Stark shift of 1,1-dichloropropene at 80 kV/cm

Treat 1,1-dichloropropene (SMILES CC=C(Cl)Cl) as a rigid rotor with principal axes a, b and c, ignoring nuclear spin. Its calculated dipole (B3LYP/def2-SVPD) is 1.61 D along the a axis and 1.27 D along the b axis. With no angular momentum about the field, a state is a function of the field's direction n = (x, y, z) in the frame (a, b, c). In GHz, with its rounded rotational constants, a coupling of 0.5034 per D·kV/cm and L = −i n×∇ on the unit sphere,

H = 3.93 L_x² + 2.38 L_y² + 1.49 L_z² − 64.8x − 51.1y.

Bound its lowest eigenvalue E, and how well 80 kV/cm orients the dipole. All claims are about this model, not about experiment.

Bounds, including derived ones and any figure marked "at least", are rounded outwards (lower ones down, upper ones up), and the field term's minimum is rounded down. Gaps and percentages come from the printed bounds.

The field term alone gives E ≥ −82.5243. To use the kinetic energy, take Barta's bound E ≥ min Hψ/ψ with ψ = exp(k·n). The linear part of this local energy is (3.87k_x − 64.8)x + (5.42k_y − 51.1)y, when k_z = 0, and the rest is −3.93(n×k)_x² − 2.38(n×k)_y² − 1.49(n×k)_z². Cancelling the linear part, with k ≈ (16.7, 9.43, 0), proves E ≥ −1017, worse than before. The better choice k = (2.9, 2.1, 0) has

Hψ/ψ ≈ −53.577x − 39.718y − 6.571x² + 18.148xy − 12.531y² − 37.347z².

Add 37.35(x² + y² + z² − 1), which is zero, and complete the squares:

30.78(x + 0.2948y − 0.8703)² + 22.14(y − 0.5402)² + 0.0029z² − 67.126.

Done in exact fractions, this gives E ≥ −67.13.

From above, k = (3.5, 2.5, 0) has |⟨n⟩| = coth 2|k| − 1/(2|k|) = 0.883752, with |k| = 4.30116, and energy (0.883752/4.30116)(1.935·3.5² + 2.71·2.5² − 64.8·3.5 − 51.1·2.5). Hence E ≤ −64.49.

For a convergent ladder, keep the spherical harmonics up to J, and within the rest replace the field term by its minimum, about −82.5243. That lowers H and leaves only shell J + 1 coupled; higher shells lie above 1.49(J + 2)(J + 3) − 82.5243. At J = 0 the coupled levels solve E = −64.8²/[3(−78.65 − E)] − 51.1²/[3(−77.10 − E)], the rest of shell 1 lies at −76.21, and the bound is the least of all these.

J | lower | Ritz (upper) | gap/|E| | time
0 | −101 | 0 | 156% | 5 ms
1 | −94 | −45 | 76% | 5 ms
2 | −84 | −59 | 39% | 5 ms
3 | −72.6 | −63.3 | 14% | 6 ms
4 | −65.6 | −64.4 | 1.9% | 6 ms
5 | −64.716 | −64.636 | 0.12% | 9 ms
6 | −64.6680 | −64.6628 | 0.0080% | 10 ms
7 | −64.66543 | −64.66516 | 0.00042% | 10 ms
8 | −64.665314 | −64.665302 | 1.9×10⁻⁵% | 20 ms
9 | −64.665310 | −64.665309 | 1.5×10⁻⁶% | 30 ms

So the exponentials miss E by 3.8% from below and 0.27% from above, and the ladder passes them at J = 4 and J = 5. Second-order perturbation theory, −(64.8²/3.87 + 51.1²/5.42)/3 = −522, is too low by at least 450. Harmonic libration about the field, with quanta 15.68 and 22.16, gives half their sum less 82.5243, or −63.6, too high by at least 1.0. Taken alone, the dipole along a gives [−50.001, −50.000] and the dipole along b gives [−36.077, −36.076]; their sum is too low by at least 21.

E is concave in the field, and its slope against the relative field is −√(64.8² + 51.1²)⟨cos⟩, for the angle between dipole and field. At 79.2 and 80.8 kV/cm it is at least −63.9351 and −65.396, against at most −64.6653 midway. So (−63.9351 + 64.6653)/0.01 ≤ √(64.8² + 51.1²)⟨cos⟩ ≤ (−64.6653 + 65.396)/0.01, and for 1,1-dichloropropene ⟨cos⟩ lies in [0.88483, 0.88544]. The last Ritz state has ⟨n⟩ = (0.714, 0.524, 0), uncertified, for a dipole along (0.785, 0.619, 0). The next eigenvalue of this H, 3.87 above E without a field, lies in [−47.69757, −47.69755] by the last row's matrices, which is 16.9677 to 16.9678 above it.

Gaps and ratios use the printed bounds unless stated. Intermediate decimals and uncertified values are each rounded from full precision. The comparisons with E use the table's best bounds, which are tighter than the worked exponentials'.